Two-electron density-matrix bounds for OsO₄, (10e, 11o)

The model geometry is Td, with these bond lengths in Å: each Os–O 1.71. H is the Coulomb Hamiltonian of 10 electrons in the 11 natural orbitals of a ¹A₁ CASSCF/def2-SVP (core potential on Os) solution, with 19 inner orbitals (8 a₁, 1 a₂, 5 b₁, 5 b₂) kept full. This finite model is defined by its integrals in double precision, and its lower bounds say nothing about the continuum.

Orbitals (C2v labels; main atomic weights; outer means beyond the valence shells):
1 (a₁): π(Os–O1, Os–O4); O1/O4 2p 72%, Os 5d 21%
2 (a₁): σ(Os–O1, Os–O4); O1/O4 2p 73%, Os 5d 22%
3 (b₂): σ(Os–O1, Os–O4); O1/O4 2p 73%, Os 5d 23%
4 (a₂): π(Os–O1, Os–O4); O1/O4 2p 65%, Os 5d 24%
5 (b₁): nonbonding; O1/O4 2p 87%
6 (a₂): π*(Os–O); Os 5d 44%, O1/O4 2p 34%
7 (a₁): π*(Os–O1, Os–O4); Os 5d 43%, O1/O4 2p 36%
8 (b₂): σ*(Os–O1, Os–O4); Os 5d 42%, O1/O4 2p 34%, non-valence 13%
9 (b₁): σ*(Os–O2, Os–O3); Os 5d 32%, O2/O3 2p 21%, non-valence 35%
10 (a₁): π*(Os–O2, Os–O3); Os 5d 32%, O2/O3 2p 20%, non-valence 28%
11 (a₁): outer O1/O4 p

The determinant Φ with occupations |22222000000⟩ lies at −388.8223 hartree. E is H's lowest singlet eigenvalue, in millihartree (mEh) from there, and −E will be called the correlation energy. How closely does each positivity condition bound E, and what does it forbid?

Energy bounds are rounded outwards (lower ones down, upper ones up). The gaps and percentages that follow come from the printed numbers, and are rounded down where marked ≥.

⟨H⟩ is linear in the one- and two-electron density matrices (the moments), so its minimum under conditions that every state obeys is a lower bound, here certified in interval arithmetic. The minimizing moments are called the optimum. With annihilators a, occupations n = a†a and their total N, ⟨B†B⟩ ≥ 0 for any linear combination B of monomials aa (D), a†a† (Q) or a†a (G). For aaa (T1) or a†aa (T2), the three-electron terms cancel in ⟨B†B + BB†⟩ ≥ 0. The moments are spin-invariant, and obey the sum rules ⟨X(N − 10)⟩ = ⟨XS_z⟩ = 0 for X = 1 or a†a. So the 10 electrons form 15 singlet and 30 triplet pairs, and the 12 holes 21 and 45. The 1,045 distinct moments fill blocks of these sizes.
operators | A₁ | A₂ | B₁ | B₂
D, Q, spin 0 | 24 | 14 | 14 | 14
D, Q, spin 1 | 13 | 14 | 14 | 14
G, spin 0 | 37 | 28 | 28 | 28
G, spin 1 | 37 | 28 | 28 | 28
T1, spin 1/2 | 116 | 108 | 108 | 108
T1, spin 3/2 | 33 | 44 | 44 | 44
T2, spin 1/2 | 353 | 326 | 326 | 326
T2, spin 3/2 | 149 | 152 | 152 | 152

H couples Φ by V = 157 mEh to a function with occupations |22211100100⟩ that lies Δ = 1241 above it, so those two alone reach about Δ/2 − √(V² + Δ²/4) = −20. Full CI (15,456 ¹A₁ functions) gives a state Ψ with the leading weights |22222000000⟩ 0.867, |22211100100⟩ 0.012, |22121110000⟩ 0.011, |21122011000⟩ 0.0089, |22220200000⟩ 0.0080, |21221101000⟩ 0.0077 and occupations 1.965, 1.946, 1.937, 1.936, 1.929, 0.096, 0.071, 0.059, 0.039, 0.021, 0.001. Ψ proves E ≤ −229.352 and is numerically exact, so a lower bound's gap to that is its own slack. Among cheaper upper bounds, CISD (139 functions) gives −199, CISDT (895 functions) gives −207 and CISDTQ (3,463 functions) gives −226.6.

In the ladder, Pauli caps each spin orbital at one electron. An eigenvalue is the least value of a condition's mean square over B with coefficients of norm 1, and the last column has those below −10⁻⁵ of the next two conditions, at each optimum.
conditions | E ≥ | gap | gap over −E | seconds | eigenvalues
D | −10514 | 10284.648 | 4484% | 0.9 | Q −4.0, G −20
D+Pauli | −8636 | 8406.648 | 3665% | 1.2 | Q −1.0, G −8.0
DQ | −2207 | 1977.648 | 862% | 1.5 | G −3.7, T1 −0.50
DG | −255.8 | 26.448 | 12% | 1.7 | Q −0.048, T1 −0.048
DQG | −249.9 | 20.548 | 9.0% | 1.9 | T1 −0.0097, T2 −0.017
DQG+T1 | −241.98 | 12.628 | 5.5% | 5.1 | T2 −0.0050
DQG+T2 | −231.026 | 1.674 | 0.73% | 42 | –
DQG+T1+T2 | −231.026 | 1.674 | 0.73% | 46 | –

D alone lets orbital 3 [σ(Os–O1, Os–O4)] hold 3.84 electrons, and Pauli closes 18% of the D gap.

The D+Pauli optimum violates Q, for example on orbital 2 [σ(Os–O1, Os–O4)]. For B = a†₂↑a†₂↓, B†B = (1−n₂↑)(1−n₂↓) = 1 − n₂↑ − n₂↓ + n₂↑n₂↓ has the mean 0.007 in Ψ, but −0.691 in that optimum. In all, Q closes 76% of the D+Pauli gap. Imposing this inequality alone gains next to nothing.

The DQ optimum violates G, for example on orbitals 3 [σ(Os–O1, Os–O4)], 5 [nonbonding], 8 [σ*(Os–O1, Os–O4)] and 9 [σ*(Os–O2, Os–O3)]. Take B₁ = a†₈↑a₅↓ and B₂ = a†₃↑a₉↓.
rounded mean of | Ψ | DQ
B₁†B₁ = n₅↓(1−n₈↑) = n₅↓ − n₅↓n₈↑ | 0.940 | −0.321
B₂†B₂ = (1−n₃↑)n₉↓ = n₉↓ − n₃↑n₉↓ | 0.003 | −0.358
B₁†B₂ = a†₅↓a₈↑a†₃↑a₉↓ = −a†₃↑a†₅↓a₉↓a₈↑ | −0.032 | −0.871
The last column's −0.358 for B₂ is already impossible, and the cross term makes it worse. For B = B₁ + B₂, ⟨B†B⟩ = −0.321 − 0.358 − 2×0.871 = −2.421, against 0.879 in Ψ. In all, G closes 99% of the DQ gap. Imposing this 2×2 block alone gives E ≥ −2196, or 0.6% of the gain from G. All of G on these 4 orbitals gives E ≥ −2191, or 0.8% of that gain.

The DG optimum violates Q, for example on orbitals 4 [π(Os–O1, Os–O4)], 5 [nonbonding] and 6 [π*(Os–O)]. Take B₁ = a†₆↑a†₆↓, B₂ = a†₄↑a†₄↓ and B₃ = a†₅↑a†₅↓.
rounded mean of | Ψ | DG
B₁†B₁ = (1−n₆↑)(1−n₆↓) = 1 − n₆↑ − n₆↓ + n₆↑n₆↓ | 0.924 | 0.924
B₂†B₂ = (1−n₄↑)(1−n₄↓) = 1 − n₄↑ − n₄↓ + n₄↑n₄↓ | 0.011 | 0.021
B₃†B₃ = (1−n₅↑)(1−n₅↓) = 1 − n₅↑ − n₅↓ + n₅↑n₅↓ | 0.012 | 0.017
B₁†B₂ = a₆↓a₆↑a†₄↑a†₄↓ = a†₄↑a†₄↓a₆↓a₆↑ | −0.089 | −0.117
B₁†B₃ = a₆↓a₆↑a†₅↑a†₅↓ = a†₅↑a†₅↓a₆↓a₆↑ | −0.089 | −0.109
B₂†B₃ = a₄↓a₄↑a†₅↑a†₅↓ = a†₅↑a†₅↓a₄↓a₄↑ | 0.010 | −0.008
For B = B₁ + 3B₂ + 3B₃, the last column gives ⟨B†B⟩ = 0.924 + 9×0.021 + 9×0.017 − 6×0.117 − 6×0.109 − 18×0.008 = −0.234, against 0.243 in Ψ. In all, Q closes 22% of the DG gap. Imposing this 3×3 block alone gains next to nothing. All of Q on these 3 orbitals gains next to nothing.

The DQG optimum violates T1, for example on orbitals 1 [π(Os–O1, Os–O4)], 2 [σ(Os–O1, Os–O4)], 8 [σ*(Os–O1, Os–O4)] and 10 [π*(Os–O2, Os–O3)]. Take B₁ = a₁₀↑a₈↑a₂↑ and B₂ = a₁₀↑a₈↑a₁↑ (braces are anticommutators).
rounded mean of | Ψ | DQG
{B₁†, B₁} = n₂↑n₈↑n₁₀↑ + (1−n₂↑)(1−n₈↑)(1−n₁₀↑) = 1 − n₂↑ − n₈↑ − n₁₀↑ + n₂↑n₈↑ + n₂↑n₁₀↑ + n₈↑n₁₀↑ | 0.0111 | 0.0131
{B₂†, B₂} = n₁↑n₈↑n₁₀↑ + (1−n₁↑)(1−n₈↑)(1−n₁₀↑) | 0.0070 | 0.0072
{B₁†, B₂} = [n₈↑n₁₀↑ − (1−n₈↑)(1−n₁₀↑)]a†₂↑a₁↑ = −(1 − n₈↑ − n₁₀↑)a†₂↑a₁↑ | 0.0081 | 0.0139
In the last column the cross term's size exceeds the Cauchy–Schwarz limit √(0.0131×0.0072) = 0.0097. For B = B₁ − B₂, ⟨B†B + BB†⟩ = 0.0131 + 0.0072 − 2×0.0139 = −0.0075, against 0.0019 in Ψ. In all, T1 closes 39% of the DQG gap. Imposing this 2×2 block alone gives E ≥ −249.7, or 2.5% of the gain from T1. All of T1 on these 4 orbitals gives E ≥ −249.6, or 3.8% of that gain.

The DQG optimum violates T2, for example on orbitals 1 [π(Os–O1, Os–O4)], 3 [σ(Os–O1, Os–O4)], 5 [nonbonding], 6 [π*(Os–O)], 7 [π*(Os–O1, Os–O4)] and 10 [π*(Os–O2, Os–O3)]. Take B₁ = a†₅↓a₃↑a₁↑, B₂ = a†₆↓a₇↑a₁↑ and B₃ = a†₆↓a₁₀↑a₁↑.
rounded mean of | Ψ | DQG
{B₁†, B₁} = n₁↑n₃↑(1−n₅↓) + (1−n₁↑)(1−n₃↑)n₅↓ = n₅↓ + n₁↑n₃↑ − n₁↑n₅↓ − n₃↑n₅↓ | 0.0300 | 0.0325
{B₂†, B₂} = n₁↑(1−n₆↓)n₇↑ + (1−n₁↑)n₆↓(1−n₇↑) | 0.0209 | 0.0174
{B₃†, B₃} = n₁↑(1−n₆↓)n₁₀↑ + (1−n₁↑)n₆↓(1−n₁₀↑) | 0.0049 | 0.0055
{B₁†, B₂} = [n₁↑ + (1−n₁↑)]a†₃↑a†₆↓a₇↑a₅↓ = a†₃↑a†₆↓a₇↑a₅↓ | −0.0125 | −0.0163
{B₁†, B₃} = [n₁↑ + (1−n₁↑)]a†₃↑a†₆↓a₁₀↑a₅↓ = a†₃↑a†₆↓a₁₀↑a₅↓ | 0.0007 | −0.0006
{B₂†, B₃} = [n₁↑(1−n₆↓) − (1−n₁↑)n₆↓]a†₇↑a₁₀↑ = (n₁↑ − n₆↓)a†₇↑a₁₀↑ | −0.0067 | −0.0102
For B = B₁ + 2B₂ + 2B₃, the last column gives ⟨B†B + BB†⟩ = 0.0325 + 4×0.0174 + 4×0.0055 − 4×0.0163 − 4×0.0006 − 8×0.0102 = −0.0251, against 0.0324 in Ψ. In all, T2 closes 92% of the DQG gap. Imposing this 3×3 block alone gains next to nothing. All of T2 on these 6 orbitals gains next to nothing.

The DQG+T1 optimum violates T2, for example on orbitals 1 [π(Os–O1, Os–O4)], 2 [σ(Os–O1, Os–O4)] and 11 [outer O1/O4 p]. Take B₁ = a†₁₁↓a₁₁↑a₂↑ and B₂ = a†₁₁↓a₁₁↑a₁↑.
rounded mean of | Ψ | DQG+T1
{B₁†, B₁} = n₂↑n₁₁↑(1−n₁₁↓) + (1−n₂↑)(1−n₁₁↑)n₁₁↓ = n₁₁↓ + n₂↑n₁₁↑ − n₂↑n₁₁↓ − n₁₁↑n₁₁↓ | 0.00042 | 0.00018
{B₂†, B₂} = n₁↑n₁₁↑(1−n₁₁↓) + (1−n₁↑)(1−n₁₁↑)n₁₁↓ | 0.00041 | 0.00012
{B₁†, B₂} = [n₁₁↑(1−n₁₁↓) − (1−n₁₁↑)n₁₁↓]a†₂↑a₁↑ = (n₁₁↑ − n₁₁↓)a†₂↑a₁↑ | −0.00007 | −0.00035
In the last column the cross term's size exceeds the Cauchy–Schwarz limit √(0.00018×0.00012) = 0.00015. For B = B₁ + B₂, ⟨B†B + BB†⟩ = 0.00018 + 0.00012 − 2×0.00035 = −0.00040, against 0.00069 in Ψ. In all, T2 closes 87% of the DQG+T1 gap. Imposing this 2×2 block alone gives E ≥ −241.96, or 0.2% of the gain from T2. All of T2 on these 3 orbitals gives E ≥ −241.94, or 0.4% of that gain.

The optima's moments, here and above, are uncertified. In this selection, n with no arrow counts both spins, and S is an orbital's spin.
rounded mean of | Ψ | DQG+T1+T2 | DQG+T1 | DQG | DQ
n₁ | 1.965 | 1.964 | 1.959 | 1.960 | 0.976
n₂ | 1.946 | 1.945 | 1.939 | 1.939 | 1.000
n₃ | 1.937 | 1.935 | 1.928 | 1.927 | 1.000
n₄ | 1.936 | 1.934 | 1.927 | 1.922 | 1.000
n₅ | 1.929 | 1.927 | 1.919 | 1.916 | 0.964
n₆ | 0.096 | 0.098 | 0.109 | 0.110 | 1.000
n₇ | 0.071 | 0.073 | 0.083 | 0.082 | 0.988
n₈ | 0.059 | 0.060 | 0.065 | 0.066 | 1.000
n₉ | 0.039 | 0.040 | 0.042 | 0.044 | 0.839
n₁₀ | 0.021 | 0.022 | 0.025 | 0.029 | 0.975
n₁₁ | 0.001 | 0.002 | 0.003 | 0.005 | 0.258
a†₆↑a†₆↓a₅↓a₅↑ | −0.089 | −0.089 | −0.095 | −0.095 | 0.128
a†₆↑a†₆↓a₄↓a₄↑ | −0.089 | −0.091 | −0.103 | −0.109 | −0.190
a†₇↑a†₇↓a₃↓a₃↑ | −0.062 | −0.064 | −0.071 | −0.079 | −0.219
S₅·S₆ | −0.015 | −0.015 | −0.017 | −0.019 | 0.009
S₄·S₆ | −0.014 | −0.013 | −0.013 | −0.012 | 0.121

So −231.026 ≤ E ≤ −229.352. CISD provably holds at least 199/249.9 ≥ 79.6% of the correlation energy by DQG, and 199/231.026 ≥ 86.1% by DQG+T1+T2.